A correlation in the Ising ferromagnet in a field on a three-dimensional net with coordination 4

The infinite net has sites A, B and C in each cell (x,y,z). The bonds are A–B, A–C, A–C(0,1,0), A–C(0,0,−1), B–B(1,0,0), B–C(1,0,0) and their translates, where a bare letter means cell 0. Each site has a spin + or −, and δᵢⱼ is 1 for equal spins and 0 otherwise, while uᵢ is 1 for + and 0 for −. The Boltzmann weight has a factor (5/3)^δᵢⱼ for each bond and (5/3)^uᵢ for each site. Up to a shift of the energy's zero, that is H = −ΣJσᵢσⱼ − hΣσᵢ with βJ = 0.255 and βh = 0.255. Bound ⟨δᵢⱼ⟩ on sites A and B, averaged over the lattice's symmetries, in any periodic Gibbs state.

Bounds are rounded outwards (lower ones down, upper ones up), and the gaps between them come from the printed numbers.

Averaging over lattice symmetries keeps a state Gibbs. In a Gibbs state any finite set of free sites has Boltzmann probabilities given its boundary (the Dobrushin–Lanford–Ruelle equations), but the boundary's distribution is unknown. So any quantity's average lies between its least and greatest conditional mean, and terms that average to zero by symmetry may be added to it first. The tables give these conditional means, with one boundary state for each distinct row of means, and in each ⟨X⟩ is the wanted average.

Let site 0 = B be free, with the boundary 1 = A, 2 = B(1,0,0), 3 = B(−1,0,0), 4 = C(1,0,0). Take X = (δ₀₁ + δ₀₄)/2, Y = u₀ and V = (u₂ + u₃)/2. By symmetry ⟨Y⟩ = ⟨V⟩.
boundary | odds +:− | X | Y | V | X − (1/6)(Y − V) | X + (1/4)(Y − V)
++++ | 3125:243 | 0.92785 | 0.92785 | 1 | 0.940 | 0.90981
+++− | 125:27 | 1/2 | 125/152 | 1 | 0.530 | 0.456
++−+ | 125:27 | 125/152 | 125/152 | 1/2 | 0.769 | 0.903
++−− | 5:3 | 1/2 | 5/8 | 1/2 | 0.479 | 0.531
+−−+ | 5:3 | 5/8 | 5/8 | 0 | 0.521 | 0.781
+−−− | 3:5 | 1/2 | 3/8 | 0 | 7/16 | 0.594
−++− | 5:3 | 3/8 | 5/8 | 1 | 7/16 | 0.281
−+−− | 3:5 | 5/8 | 3/8 | 1/2 | 0.646 | 0.594
−−−− | 27:125 | 125/152 | 27/152 | 0 | 0.793 | 0.867
X − (1/6)(Y − V) is least at +−−− and −++−, so ⟨X⟩ ≥ 7/16. X + (1/4)(Y − V) is greatest at ++++, so ⟨X⟩ ≤ 0.9099.

Let sites 0 = A and 1 = B be free, with the boundary 2 = C, 3 = C(0,1,0), 4 = C(0,0,−1), 5 = B(1,0,0), 6 = B(−1,0,0), 7 = C(1,0,0). Take X = δ₀₁, Y = u₀, V = (u₂ + u₃ + u₄ + u₇)/4 and W = δ₁₇. By symmetry ⟨Y⟩ = ⟨V⟩ and ⟨X⟩ = ⟨W⟩.
boundary | odds ++:+−:−+:−− | X | Y | V | W | X + (3/7)(Y − V) − (3/8)(X − W) | X + (8/17)(Y − V) − (1/19)(X − W)
++++++ | 390625:30375:30375:6561 | 0.86734 | 0.91934 | 1 | 0.91934 | 0.852 | 0.83212
+++++− | 15625:3375:1215:729 | 481/616 | 0.907 | 3/4 | 0.196 | 0.629 | 0.824
++++−+ | 15625:3375:1215:729 | 481/616 | 0.907 | 1 | 0.804 | 0.750 | 0.738
++++−− | 3125:1875:243:405 | 5/8 | 625/706 | 3/4 | 285/706 | 0.600 | 0.677
+++−−+ | 3125:1875:243:405 | 5/8 | 625/706 | 1 | 421/706 | 0.565 | 0.569
+++−−− | 9375:15625:729:3375 | 375/856 | 0.859 | 3/4 | 0.653 | 0.565 | 0.501
++−+++ | 15625:1215:3375:729 | 481/616 | 0.804 | 3/4 | 0.907 | 0.851 | 0.813
++−++− | 625:135:135:81 | 353/488 | 95/122 | 1/2 | 27/122 | 0.655 | 0.828
++−+−+ | 625:135:135:81 | 353/488 | 95/122 | 3/4 | 95/122 | 0.756 | 0.740
++−+−− | 125:75:27:45 | 5/8 | 25/34 | 1/2 | 15/34 | 0.657 | 0.726
++−−−+ | 125:75:27:45 | 5/8 | 25/34 | 3/4 | 19/34 | 0.594 | 0.615
++−−−− | 375:625:81:375 | 375/728 | 125/182 | 1/2 | 125/182 | 0.660 | 0.612
+−−+++ | 3125:243:1875:405 | 5/8 | 421/706 | 1/2 | 625/706 | 0.764 | 0.684
+−−++− | 125:27:75:45 | 5/8 | 19/34 | 1/4 | 9/34 | 0.622 | 0.751
+−−+−+ | 125:27:75:45 | 5/8 | 19/34 | 1/2 | 25/34 | 0.692 | 0.658
+−−+−− | 5:3:3:5 | 5/8 | 1/2 | 1/4 | 1/2 | 0.685 | 0.736
+−−−−+ | 5:3:3:5 | 5/8 | 1/2 | 1/2 | 1/2 | 0.578 | 0.618
+−−−−− | 45:75:27:125 | 5/8 | 15/34 | 1/4 | 25/34 | 0.748 | 0.721
−−−+++ | 9375:729:15625:3375 | 375/856 | 0.3472 | 1/4 | 0.8590 | 0.638 | 0.506
−−−++− | 375:81:625:375 | 375/728 | 57/182 | 0 | 57/182 | 0.574 | 0.652
−−−+−+ | 375:81:625:375 | 375/728 | 57/182 | 1/4 | 125/182 | 0.607 | 0.554
−−−+−− | 45:27:75:125 | 5/8 | 9/34 | 0 | 19/34 | 0.714 | 0.746
−−−−−+ | 45:27:75:125 | 5/8 | 9/34 | 1/4 | 15/34 | 4283/7616 | 0.622
−−−−−− | 81:135:135:625 | 353/488 | 27/122 | 0 | 95/122 | 0.839 | 0.830
X + (3/7)(Y − V) − (3/8)(X − W) is least at −−−−−+, so ⟨X⟩ ≥ 4283/7616. X + (8/17)(Y − V) − (1/19)(X − W) is greatest at ++++++, so ⟨X⟩ ≤ 0.8322.

Using every such identity gives a linear program for the boundary states' probabilities. Each row below adds one set of free sites, which replaces any that it contains. Gaps are relative to |⟨δᵢⱼ⟩ − 1/2|, the distance from random states, which is 0.286 at the last row's midpoint.
region added | unknowns | ⟨δᵢⱼ⟩ ≥ | ⟨δᵢⱼ⟩ ≤ | gap | time
each single site | 22 | 0.706 | 0.898 | 67% | 0.01 s
A, B | 48 | 0.728 | 0.809 | 28% | 0.01 s
A, C | 72 | 0.744 | 0.808 | 22% | 0.02 s
C(0,0,−1), A | 108 | 0.765 | 0.808 | 15% | 0.03 s
B(−1,0,0), A, B | 156 | 0.775 | 0.801 | 9.1% | 0.04 s
B(−1,0,0), A, C | 212 | 0.775 | 0.801 | 9.1% | 0.08 s
B(−1,0,0), A, B, C | 124 | 0.775 | 0.801 | 9.1% | 0.02 s
A, B, A(1,0,0), B(1,0,0), C(1,0,0) | 612 | 0.777 | 0.794 | 5.9% | 0.5 s
B(−1,0,0), A, B, C, A(1,0,0), B(1,0,0) | 1,764 | 0.778 | 0.794 | 5.6% | 14 s
B(−1,0,0), A, B, C, A(1,0,0), B(1,0,0), C(1,0,0) | 1,156 | 0.778 | 0.794 | 5.6% | 3 s

In row 7, the range is [0.532, 0.852] from one region and its own symmetries alone, [0.729, 0.812] with identities between single sites and [0.775, 0.801] with those between pairs. With the weight (5/3)^(δᵢⱼ) changed to w^(δᵢⱼ), row 7 gives [0.596, 0.607] at w = 6/5, [0.642, 0.664] at w = 4/3, [0.938, 0.961] at w = 5/2 and [0.577, 0.995] at w = 4.